Is there a gap in a qubit chain with the move 011 ↔ 101?

Each site of an infinite chain has the states |0⟩, |1⟩, and H = Σhᵢ, where hᵢ acts on 3 consecutive sites as 3P₁ + P₂, with orthogonal projectors on
P₁: 3|011⟩ − 2|101⟩
P₂: |001⟩
Bound Δ, the infimum of the positive spectrum over all finite defects and domain walls between zero-energy states.

All bounds are rounded outwards (lower ones down, upper ones up). The percentage width comes from the printed bounds.

The moves conserve the count N(1). Up to period 3, the repeating patterns on which no term acts are 0 and 1.

Upper bounds. H maps a finite defect in such patterns only to other shapes and positions of it, and any positive level among these is at least Δ (z is the Bloch phase per step, tried at ±1). A search of hundreds of defects for low levels gave these examples:
- …000 11001 000… and …000 101001 000… form a closed class, which stays in place. On it 13H = [[53,−18], [−18,38]]. Here the lowest level is 2.
- …000 1 000… cannot move. On it H = 1.
- …111 0 111… only hops, in steps of 1. On it 13H = 39 − 18z − 18z⁻¹. At z = 1 this is 3/13.
- …111 0011 000… reaches more than 1000 shapes. Keeping 3, 10, 40, 200, 1000 of them, always adding the narrowest neighbour (widths up to 5, 7, 11, 22, 47), and minimizing ⟨H²⟩/⟨H⟩, which ignores zero modes, gives Δ ≤ 1.18, 0.549, 0.157, 0.132905, 0.132846.

On 4 sites, h₁+h₂ splits the strings on which it acts into connected classes:
0001 (and 2 more with this spectrum): 1
0011 0101: [[40,−18], [−18,12]]/13, characteristic polynomial 13x² − 52x + 12, eigenvalues (26 − 2√130)/13, (26 + 2√130)/13
0110 1010: [[27,−18], [−18,12]]/13, eigenvalues 0, 3
0111 1011 1101: [[27,−18,0], [−18,39,−18], [0,−18,12]]/13, eigenvalues 0, 21/13, 57/13

On 5 sites, h₁+h₂+h₃ has these classes:
00001 (and 6 more with this spectrum): 1
00011 00101: [[40,−18], [−18,25]]/13, eigenvalues 1, 4
00110 01010: [[40,−18], [−18,12]]/13, characteristic polynomial 13x² − 52x + 12, eigenvalues (26 − 2√130)/13, (26 + 2√130)/13
00111 01011 01101 10011 10101: [[40,−18,0,0,0], [−18,39,−18,0,0], [0,−18,39,0,−18], [0,0,0,40,−18], [0,0,−18,−18,24]]/13, eigenvalues 0.186, 1.41, 3.05, 4.14, …
01100 10100: [[27,−18], [−18,12]]/13, eigenvalues 0, 3
01110 10110 11010: [[27,−18,0], [−18,39,−18], [0,−18,12]]/13, eigenvalues 0, 21/13, 57/13
01111 10111 11011 11101: [[27,−18,0,0], [−18,39,−18,0], [0,−18,39,−18], [0,0,−18,12]]/13, characteristic polynomial x(x − 3)(169x² − 1014x + 873), eigenvalues 0, (39 − 18√2)/13, 3, (39 + 18√2)/13

Lower bounds. Let εₘ be the least nonzero level of m consecutive terms with open ends. Terms more than 2 apart commute, so their products are ≥ 0, and ‖h‖ ≤ 3. Squaring the block and adding its translates, as Knabe did, then gives Δ ≥ (mεₘ − 2² × 3)/(m − 2), which no length below makes positive. More flexibly, a semidefinite program makes Σᵢⱼhᵢhⱼ/(m − |i − j|) − γΣhᵢ/m + Y⊗1 − 1⊗Y ≥ 0 on the block, where Y acts on the excited states of m − 1 terms, within each class of strings that they connect. Over all translates Y cancels and only distant products are missing, so H² ≥ γH and Δ ≥ γ.
m | largest matrix | εₘ ≥ | in the class of | unknowns in Y | γ | seconds
3 | 5 | 0.1859 | 00111 | 10 | fails (≈ −0.26) | 0.03
4 | 9 | 0.1598 | 001111 | 38 | 0.132845 | 0.1
5 | 14 | 0.1472 | 0011111 | – | not run | 0.02
6 | 28 | 0.1408 | 00111111 | – | not run | 0.05
7 | 48 | 0.1373 | 001111111 | – | not run | 0.09
8 | 90 | 0.1354 | 0011111111 | – | not run | 0.2
9 | 165 | 0.1343 | 00111111111 | – | not run | 0.2

What mattered at m = 4. Each version of that inequality is limited by a worst block state (uncertified), whose products at distance 0, 1, … add up to about the best γ, in units of its energy. With Y = 0 it has 14, 36, 27, 23% of its energy on successive terms, whereas Y forces equal shares.
version | % of its energy in the leading parts of h | products by distance | γ
Y = 0 | P₁: 58, P₂: 42 | 2.162, −1.499, −1.293, 0.001 | none
no products beyond distance 2 | P₁: 55, P₂: 45 | 2.1021, −0.9411, −1.1370 | 0.0239
full | P₂: 63, P₁: 37 | 1.744, −1.396, −0.215, ≈0 | 0.132845

So 0.132845 ≤ Δ ≤ 0.132846, a width of under 0.001% of the upper bound.